The mean radius and inner probability of a donor at the centre of a harmonic dot, for l = 2

One particle moves in the 3D continuum with H = −½∇² + V, where V = −1/r + r²/200. Its lowest state with angular momentum l = 2 is ψ, with energy E₀. Enclose the mean radius ⟨r⟩ and the inner probability P that r < 3, using trial functions that are r² exp(−κr) times a polynomial of n terms. Bounds are rounded outwards. Widths are taken from the printed bounds; other table entries, intermediate steps and diagnostics use unrounded values.

The bound τ is rounded up, except where it multiplies another number. The table's energies E are rounded up too.

As r² is convex in 1/r, it lies above its tangent at r = 11/2, 363/4 − 1331/(4r). So V ≥ 363/800 − 2131/(800r), and the second l = 2 level is at least β = 363/800 − (2131/800)²/32 ≈ 0.2320.

Take the radial trial function φ = (1 − 10r)g, with g = r² exp(−r). Averages over the density g²r² are [rᵏ] = (k + 6)!/(720×2ᵏ). Hφ = hg, with h = 32/r − 61/2 + 5r + r²/200 − r³/20. The squared norm is 1 − 70 + 1400 = 1331, while [(1 − 10r)h] = 32/3 − 701/2 + 1085 − 69993/100 − 63/10 + 315/2 = 58931/300 ≈ 196.437 and [h²] ≈ 33.5958. So E ≈ 0.14759, which before rounding leaves the variance σ² ≈ 0.0034595. By Temple and Eckart, φ's angle to ψ has tan θ ≤ τ = σ/(β − E) = 0.058817/0.084428 ≈ 0.6967.

A small angle alone does not bound an unbounded A. But expanding ⟨ψ|A|φ⟩ about either state shows that their means differ by at most τ(Δ + Δ_ψ), where Δ and Δ_ψ are the standard deviations of A in φ and ψ. For A = r, φ has ⟨A⟩ = 12047/2662 ≈ 4.526 and ⟨A²⟩ = 30254/1331, so Δ = 1.500. The gap limits ψ's spread: Aψ's excited part has the energy ½⟨A′²⟩, so Δ_ψ² ≤ ⟨A′²⟩/(2(β − E)) ≤ 2.434². So ⟨A⟩ ≤ 4.526 + 0.6967×(1.500 + 2.434) ≈ 7.27. From below, A ≥ 0 is enough (Weinhold): ⟨A⟩ ≥ ⟨ψ|A|φ⟩²/4.526 ≥ (4.526 − 0.6967×1.500)²/(4.526(1 + τ²)) ≈ 1.802.

In φ, P = 1 − (2288773/6655) exp(−6) ≈ 0.1475 = sin²(0.3942). A projector's angle changes by at most θ ≤ 0.6085, so P lies in [0.000, 0.711].

Each row takes the round κ with the least τ, in a range set by a numerical estimate of ⟨r⟩, with round coefficients up to n = 2 and Ritz vectors beyond, all evaluated in exact rationals. The times leave out the search:
n | κ | ms | E | σ | τ | ⟨r⟩ in φ | in ψ | P in φ | in ψ
1 | 2/3 | 0.4 | 0.157500 | 0.0862 | 1.16 | 5.250 | [0.7, 10.6] | 0.1107 | [0.000, 0.867]
2 | 1 | 0.8 | 0.147586 | 0.0588 | 0.697 | 4.526 | [1.80, 7.27] | 0.1475 | [0.000, 0.711]
3 | 3/4 | 1 | 0.142934 | 0.0314 | 0.353 | 4.876 | [3.42, 6.26] | 0.09987 | [0.000, 0.377]
4 | 5/4 | 3 | 0.142286 | 0.0141 | 0.158 | 4.863 | [4.29, 5.48] | 0.09501 | [0.024, 0.205]
6 | 5/4 | 3 | 0.141961 | 0.00398 | 0.0442 | 4.847 | [4.70, 5.02] | 0.09511 | [0.070, 0.123]
8 | 3/2 | 4 | 0.141955 | 0.000814 | 0.00904 | 4.847 | [4.820, 4.882] | 0.09511 | [0.089, 0.101]
12 | 5/4 | 7 | 0.141954 | 4.68×10⁻⁵ | 0.000521 | 4.8471 | [4.8455, 4.8491] | 0.09510 | [0.09479, 0.09541]

The last intervals are 0.074% and 0.65% of their middles wide. Finite differences (uncertified) give ⟨r⟩ = 4.847 and P = 0.09510, and the rest of the spectrum from 0.362, so β keeps 41% of the gap. The worked φ's true tan θ is 0.13, against 0.70. For ⟨r⟩, the true Δ_ψ is 1.46, against the last row's bound of 2.36.